Exactly solvable pieces for the spin-1 Heisenberg model on the J₁–J₂ triangular lattice, J = (1, 1)

Spins 1 sit on the infinite J₁–J₂ triangular lattice. Its 2D cell has one site (A), and A(1,0) is A shifted by (1,0) cells. Each cell's six bonds form two symmetry classes:
class 1, J₁ = 1: A–A(1,0), A–A(0,1), A–A(1,−1) (first neighbours, making a connected net)
class 2, J₂ = 1: A–A(1,1), A–A(2,−1), A–A(1,−2) (second neighbours, making separate nets)
H = Σ J Sᵢ·Sⱼ counts each bond once, with ħ = 1. Bound the ground-state energy per site, e.

Decimal bounds are rounded outwards (lower ones down, upper ones up). Gaps and percentages come from the printed numbers.

Let cₖ be the mean of ⟨S·S⟩ over class k. The classes have 3 and 3 bonds per site, so e = 3c₁ + 3c₂. An operator inequality on a small piece, averaged over its symmetry copies, constrains c₁ and c₂ in any state. Minimizing e under such constraints gives a lower bound. A piece's sites are numbered as listed, and a sum of spins shares its letter with its quantum number.

Single bonds allow −2 ≤ c₁, c₂ ≤ 1, so e ≥ −12, with the optimum c = (−2, −2).

Stars.
(a) On the twelve-arm star {A, A(1,0), A(−1,0), A(0,1), A(0,−1), A(1,1), A(1,−1), A(−1,1), A(−1,−1), A(2,−1), A(−2,1), A(1,−2), A(−1,2)}, K = S₂+…+S₁₃ and T = S₁+K give S₁·K = (1/2)T(T+1) − (1/2)K(K+1) − 1, with minimum −13 at (K, T) = (12, 11) (next −12 at (11, 10), then −11 at (10, 9)). Its six class-1 and six class-2 bonds give 6c₁ + 6c₂ ≥ −13, which the last optimum's −24 violates.
By (a), e = (1/2)(6c₁ + 6c₂) ≥ −13/2, now at c = (−1, −7/6).

Simplices.
(b) On the tetrahedron {A, A(1,0), A(0,−1), A(−1,1)}, T = S₁+S₂+S₃+S₄ gives S₁·S₂ + S₁·S₃ + S₁·S₄ + S₂·S₃ + S₂·S₄ + S₃·S₄ = (1/2)T(T+1) − 4, with minimum −4 at T = 0 (next −3 at 1, then −1 at 2). Its bonds 1–2, 1–3, 1–4 (class 1) and 2–3, 2–4, 3–4 (class 2) give 3c₁ + 3c₂ ≥ −4, which the last optimum's −13/2 violates.
By (b), e = (3c₁ + 3c₂) ≥ −4, now at c = (−2/3, −2/3).

Complete multipartite pieces.
(c) On the complete bipartite graph of 2 + 4 sites {A, A(1,0), A(0,−1), A(1,1), A(−1,1), A(2,−1)}, K = S₁+S₂, L = S₃+S₄+S₅+S₆ and T = K+L give K·L = (1/2)T(T+1) − (1/2)L(L+1) − (1/2)K(K+1), with minimum −10 at (K, L, T) = (2, 4, 2) (next −8 at (2, 3, 1)). Its bonds 1–3, 1–5, 2–4, 2–6 (class 1) and 1–4, 1–6, 2–3, 2–5 (class 2) give 4c₁ + 4c₂ ≥ −10, which the last optimum's −16/3 satisfies.
They gain nothing, as c = (−2/3, −2/3) still satisfies all 9 inequalities kept for these pieces. The others aren't listed here.

Pieces with weighted inner bonds.
(d) On the three-triangle windmill {A, A(1,1), A(2,−1), A(−1,−1), A(1,−2), A(−2,1), A(−1,2)}, K = S₂+S₃, L = S₄+S₅, M = S₆+S₇, N = K+L+M and T = S₁+N give 2S₁·N + S₆·S₇ + S₄·S₅ + S₂·S₃ = T(T+1) − N(N+1) + (1/2)M(M+1) + (1/2)L(L+1) + (1/2)K(K+1) − 8, with minimum −11 at (K, L, M, N, T) = (1, 1, 1, 3, 2), (1, 1, 2, 4, 3), (1, 2, 2, 5, 4) and (2, 2, 2, 6, 5) (next −10), up to swapping like groups of sites. Its nine bonds of class 2, counted with their weights, give 15c₂ ≥ −11, which the last optimum's −10 satisfies.
(e) On the 7-site piece {A, A(1,0), A(−1,0), A(0,1), A(0,−1), A(1,−1), A(−1,1)}, K = S₂+S₃, L = S₄+S₅, M = S₆+S₇, N = K+L+M and T = S₁+N give 2S₁·N + K·L + K·M + L·M = T(T+1) − (1/2)N(N+1) − (1/2)M(M+1) − (1/2)L(L+1) − (1/2)K(K+1) − 2, with minimum −12 at (K, L, M, N, T) = (2, 2, 2, 1, 0) and (2, 2, 2, 2, 1) (next −11 at (2, 2, 2, 3, 2)). Its twelve class-1 and six class-2 bonds, counted with their weights, give 18c₁ + 6c₂ ≥ −12, which the last optimum's −16 violates.
By (d) and (e), e = (2/15)(15c₂) + (1/6)(18c₁ + 6c₂) ≥ −22/15 − 2 = −52/15, now at c = (−19/45, −11/15).

Trial states give upper bounds.
Put A up, reversing with each step along the second axis. Then 2 of 3 and 2 of 3 bonds are antiparallel, so c = (−1/3, −1/3) and e ≤ −2.
On each antiparallel bond, with i up and j down, now apply exp(−2iθ SˣᵢSʸⱼ), and write s = sin θ, u = cos θ. These gates commute, and a partner of spin S shortens a site's mean spin by u^(2S). Summing 2S over a site's partners gives m = 16. With g = uᵐ⁻¹, a gated bond's ⟨S·S⟩ is multiplied by gᵢgⱼ + s(gᵢ + gⱼ), and any other's by u^(2S) for each partner that its ends don't share:
  c₁ = (1/3)u⁸ − (2/3)u³⁰ − (4/3)su¹⁵
  c₂ = (1/3)u¹⁶ − (2/3)u³⁰ − (4/3)su¹⁵
At s = 0.08, c ≈ (−0.38223, −0.39046) and e ≤ −2.3180.

Each row keeps the pieces above it, except in the last column. Gaps run from the exact fractions above to the −2.3180 of the gated state, relative to its magnitude.
pieces added | inequalities kept for these pieces (the strongest for each left side) | e ≥ | gap | e ≥ from these and single bonds
single bonds | 4 | −12.0000 | 418% | −12.0000
stars | 7 | −6.5000 | 180% | −6.5000
simplices | 5 | −4.0000 | 73% | −4.0000
complete multipartite pieces | 9 | −4.0000 | 73% | −7.5000
pieces with weighted inner bonds | 263 | −3.4667 | 50% | −3.4667
The last column also rests on:
  for complete multipartite pieces, e = (3/4)(4c₁ + 4c₂) ≥ −15/2
Of the inequalities kept in all rows together, 279 aren't printed above, as no bound in the table needs them.

So −3.4667 ≤ e ≤ −2.3180. The gated state leaves slack 5.1431 in (d) and 2.7771 in (e). Multiplied by 2/15 and 1/6, that is 60% and 40% of the gap of 1.1487. With e ≤ −2.3180, the inequalities above force −0.614 ≤ c₁ ≤ −0.039; −0.734 ≤ c₂ ≤ −0.159.

Varying J₂ alone also uses:
  15c₁ ≥ −11, from weights 2 (1–2, 1–3, 1–4, 1–5, 1–6, 1–7) and 1 (2–3, 4–5, 6–7) on the three-triangle windmill {A, A(1,0), A(0,1), A(−1,0), A(−1,1), A(0,−1), A(1,−1)}
  24c₁ + 6c₂ ≥ −15, from weights 3 (1–2, 1–3, 1–4, 1–5, 1–6, 1–7) and 1 (2–4, 2–5, 2–6, 2–7, 3–4, 3–5, 3–6, 3–7, 4–6, 4–7, 5–6, 5–7) on the 7-site piece {A, A(1,0), A(−1,0), A(0,1), A(0,−1), A(1,−1), A(−1,1)}
  30c₁ + 6c₂ ≥ −19, from weights 4 (1–2, 1–3, 1–4, 1–5, 1–6, 1–7) and 1 (2–4, 2–5, 2–6, 2–7, 3–4, 3–5, 3–6, 3–7, 4–6, 4–7, 5–6, 5–7) on the 7-site piece {A, A(1,0), A(−1,0), A(0,1), A(0,−1), A(1,−1), A(−1,1)}
The bound is then a broken line:
J₂ | optimal c | e ≥
0 to 1/5 | (−11/15, 1/2) | −11/5 + (3/2)J₂
1/5 to 1/4 | (−2/3, 1/6) | −2 + (1/2)J₂
1/4 to 1/3 | (−1/2, −1/2) | −3/2 − (3/2)J₂
1/3 to 2 | (−19/45, −11/15) | −19/15 − (11/5)J₂